A donor with mass ratio 5 in a magnetic field of 8: finding a lower bound with a short, complete proof

An electron moves at distance r from a charge 1 fixed at the origin, and at distance ρ from the z axis. Its mass is 5 along z and 1 across, so throughout, the z terms of ∇² and of products of gradients are divided by 5. A magnetic field of strength 8 is parallel to z. In the symmetric gauge, and with spin left out, it adds 8²/8 times the squared distance from the axis. E is the lowest level with angular momentum 0 about the z axis. In the crystal's effective atomic units
  H = −∇²/2 + V, with V = 8ρ² − 1/r.
A large variational calculation gives a computed E, which guides the searches but is not used in the proofs. The task is to prove a lower bound without a basis set, and to find an upper bound.

The configurations are 0 ≤ ρ ≤ r. The lowest state is unique and has no nodes, so it is a function of r and ρ. With Δ = ∇²,
  |∇r|² = 1/5 + 4ρ²/(5r²), |∇ρ|² = 1, ∇r·∇ρ = ρ/r, Δr = 2/r − 4ρ²/(5r³), Δρ = 1/ρ.

The local energy of φ = exp(−S) is
  W = Hφ/φ = V + ΔS/2 − |∇S|²/2.
For any state ψ of this form, integration by parts gives ⟨ψ|H − W|ψ⟩ = ∫|∇ψ − ψ∇φ/φ|²/2 ≥ 0, so E ≥ inf W (Barta's inequality). Here S must be finite inside the region. It may have cusps, but no kink across a surface, which would add a delta function to W. To be checked by hand, the proof must be short, so allow at most 20 terms in the numerator of W minus a constant, as one fraction in r and ρ. Limits are for ε → 0⁺. Proved bounds are rounded outwards, the window comes from the printed bounds, and its percentage is rounded up.

A beam search adds simple terms to S one at a time, within that limit, with constants sized from the variational calculation. At each step it keeps up to three forms of S, judged by their gap to the computed E and the length of the numerator, and in all it tries about 60. The steps below retrace the start of the winning form, and show in hindsight that all but the last fall short of the final bound. Each new term is compared with others that are picked afterwards, from those that do clearly worse, or from the best few of those that are too long for the search.

Start with S = αr, for which
  W = (α − 1)/r − 2αρ²/(5r³) − α²/10 − 2α²ρ²/(5r²) + 8ρ².
A search over simple configurations finds one that bounds inf W from above.
  At r = 1/ε, ρ = 0 (far away, along the axis), W tends to W₁ = −α²/10.
So inf W ≤ W₁ = −α²/10. Whatever the coefficients, that is at most 0.

Some candidates for a term βf, with all the coefficients optimized (computed):
  f | terms in the numerator | best β | inf W
  ρ² | 6 | 1.2 | 0.23
  ln(0.05 + r² − ρ²) | 21 | 0.38 | −0.28
  ρ³/r | 13 | 1.5 | −0.28
  r²/(0.5 + r) | 14 | 0.47 | −0.46
  ρ⁴/r³ | 11 | −0.40 | −0.39
  ρ²/(1 + ρ) | 23 | 1.5 | −0.19
Another candidate within the limit, rρ²/(0.5 + r), does better at this step. But the winning form has f = ρ², for which Δf = 4, so that S = αr + βρ² and
  W = (α − 1)/r − 2αρ²/(5r³) + 2β − α²/10 − 2α²ρ²/(5r²) − 2αβρ²/r + 2(4 − β²)ρ².
A search over simple configurations finds a few that bound inf W from above.
  At r = ε, ρ = ε (at the origin, perpendicular to the axis), εW tends to C₁ = 3α/5 − 1, which must not be negative.
  At r = 0.4, ρ = 0.4 (perpendicular to the axis), W is W₁ = −α²/2 − 4αβ/5 − 8β²/25 + 3α/2 + 2β − 61/50.
So inf W ≤ W₁ + 5C₁/3 = −α²/2 − 4αβ/5 − 8β²/25 + 5α/2 + 2β − 433/150 = 143/600 − (10α + 8β − 25)²/200. Whatever the coefficients, that is at most 0.3.

Some candidates for a term γf, with all the coefficients optimized (computed):
  f | terms in the numerator | best γ | inf W
  ln(0.2 + ρ) | 17 | 0.048 | 0.26
  ρ⁴/(r³(1 + r)) | 32 | −0.50 | 0.63
  ρ⁴/r³ | 14 | −0.69 | 0.90
The winning form has f = ρ⁴/r³, for which Δf = 16ρ²/r³ − 138ρ⁴/(5r⁵) + 12ρ⁶/r⁷, so that S = αr + βρ² + γρ⁴/r³.
The winning form has two more terms, ρ²/r and ρ⁶/r⁵, which raise inf W to about 1.18 (computed). But no short proof is found beyond this step, so stop here.
This step's optimum has α ≈ 2.37, β ≈ 1.06 and γ ≈ −0.688. To leave room to round the coefficients, aim for E ≥ 0.8. No short proof of that is found, so settle for E ≥ 0.7. The best bound proved along the way is E ≥ 1.1, with S = 23r/8 + 9ρ²/8 − ρ⁴/(8r³) − 7ρ²/(8r) − ρ⁶/(4r⁵), but its proof is not short enough to check by hand.

Round the coefficients to fractions one at a time, optimizing the rest again. Repeat with larger denominators, and keep the shortest proof found. With S = 23r/10 + ρ² − 3ρ⁴/(5r³),
  ∂S/∂r = 23/10 + 9ρ⁴/(5r⁴)
  ∂S/∂ρ = 2ρ − 12ρ³/(5r³)
  ΔS = 23/(5r) − 286ρ²/(25r³) + 414ρ⁴/(25r⁵) − 36ρ⁶/(5r⁷) + 4
Multiply W − 0.7 by D = 1000r¹⁰, which is positive, one part at a time:
  D(V − 0.7) = −1000r⁹ − 700r¹⁰ + 8000r¹⁰ρ²
  DΔS/2 = 2300r⁹ − 5720r⁷ρ² + 8280r⁵ρ⁴ − 3600r³ρ⁶ + 2000r¹⁰
  D|∇S|²/2 = (23r⁴ + 18ρ⁴)²(r² + 4ρ²) + 40r²ρ²(23r⁴ + 18ρ⁴)(5r³ − 6ρ²) + 80r⁴ρ²(5r³ − 6ρ²)²
    = 529r¹⁰ + 2116r⁸ρ² − 4692r⁶ρ⁴ + 6192r⁴ρ⁶ − 3996r²ρ⁸ + 1296ρ¹⁰ + 4600r⁹ρ² − 4800r⁷ρ⁴ + 3600r⁵ρ⁶ + 2000r¹⁰ρ²
  N = D(W − 0.7) = 1300r⁹ − 5720r⁷ρ² + 8280r⁵ρ⁴ − 3600r³ρ⁶ + 771r¹⁰ − 2116r⁸ρ² + 4692r⁶ρ⁴ − 6192r⁴ρ⁶ + 3996r²ρ⁸ − 1296ρ¹⁰ − 4600r⁹ρ² + 4800r⁷ρ⁴ − 3600r⁵ρ⁶ + 6000r¹⁰ρ²
Put ρ = rv, with r ≥ 0 and 0 ≤ v ≤ 1. Then
  N = 1300r⁹ + 771r¹⁰ − 5720r⁹v² − 2116r¹⁰v² − 4600r¹¹v² + 8280r⁹v⁴ + 6000r¹²v² + 4692r¹⁰v⁴ + 4800r¹¹v⁴ − 3600r⁹v⁶ − 6192r¹⁰v⁶ − 3600r¹¹v⁶ + 3996r¹⁰v⁸ − 1296r¹⁰v¹⁰
Rounding each coefficient down gives N ≥ Q, where
  Q = r⁹Q₁
  Q₁ = 1300 + 771r − 5720v² − 2120rv² − 4600r²v² + 8280v⁴ + 6000r³v² + 4690rv⁴ + 4800r²v⁴ − 3600v⁶ − 6200rv⁶ − 3600r²v⁶ + 3990rv⁸ − 1300rv¹⁰
    Its terms come closest to cancelling near r = 0.41, v² = 1, so try simple squares, including some that are small there, and choose among them by linear programming:
    = (1 − v²)(376 + 7v² + 24rv⁴ + 16rv⁶)(5 − 9v²)²/8 + 6v²(2 − 5r)²(39r + 5v²) + 5v²(7 + 44v²)(v² − 2r)²/2 + 25(2 − 3v²)²/2 + v⁴(1 + 7200r² + 2v² + 24rv⁴ + 158rv⁶)(1 − v²)/2 + 5(1 − v²)³(360 + 2512r + 183v² + 32rv⁶)/24 + 743r(1 − v²)⁶/3 + 10r²v² + 150r³v² + 10r²v⁴ + 5rv⁶
In the final forms, every term is a product of squares and of factors that are nonnegative in the allowed ranges, so W ≥ 0.7 everywhere, and E ≥ 0.7.

For an upper bound, try ψ = P exp(−S), with S = αr and P a polynomial. With the parameters optimized (computed), a constant polynomial gives 2.078.
For one more term in it, eight candidates are tried. The best, and a few of those that do clearly worse, would give:
  r² − ρ²: 2.035
  r³: 1.948
  r: 1.801
  r²: 1.787
Keep r².
The other seven are tried for the next term, and are listed in the same way:
  r² − ρ²: 1.748
  r⁴: 1.785
  rρ²: 1.765
Keep r² − ρ².

Take S = 6r and P = 1 + 17r² − 5(r² − ρ²). By the variational principle E ≤ ⟨WP² + |∇P|²/2⟩/⟨P²⟩, where ⟨X⟩ is the mean of X with weight exp(−2S). Here
  W = V + ΔS/2 − |∇S|²/2 = 5/r − 12ρ²/(5r³) − 18/5 − 72ρ²/(5r²) + 8ρ²
  P² = 1 + 24r² + 10ρ² + 144r⁴ + 120r²ρ² + 25ρ⁴
  |∇P|²/2 = 288r²/5 + 2602ρ²/5
Averaged over directions, ρ² → 2r²/3, ρ⁴ → 8r⁴/15 and ρ⁶ → 16r⁶/35. The radial integral has the weight r², with r from 0 to ∞. Every integrand is then a polynomial times an exponential, and ∫rⁿ exp(−kr) = n!/kⁿ⁺¹.
With the exact means, ⟨P²⟩ = 829/108 and ⟨WP² + |∇P|²/2⟩ ≈ 13.539, which proves E ≤ 1.764.

Together, 0.7 ≤ E ≤ 1.764, a window of 1.064. The continuum starts at 4, so the state is bound, and the window is at most 48% of its binding energy.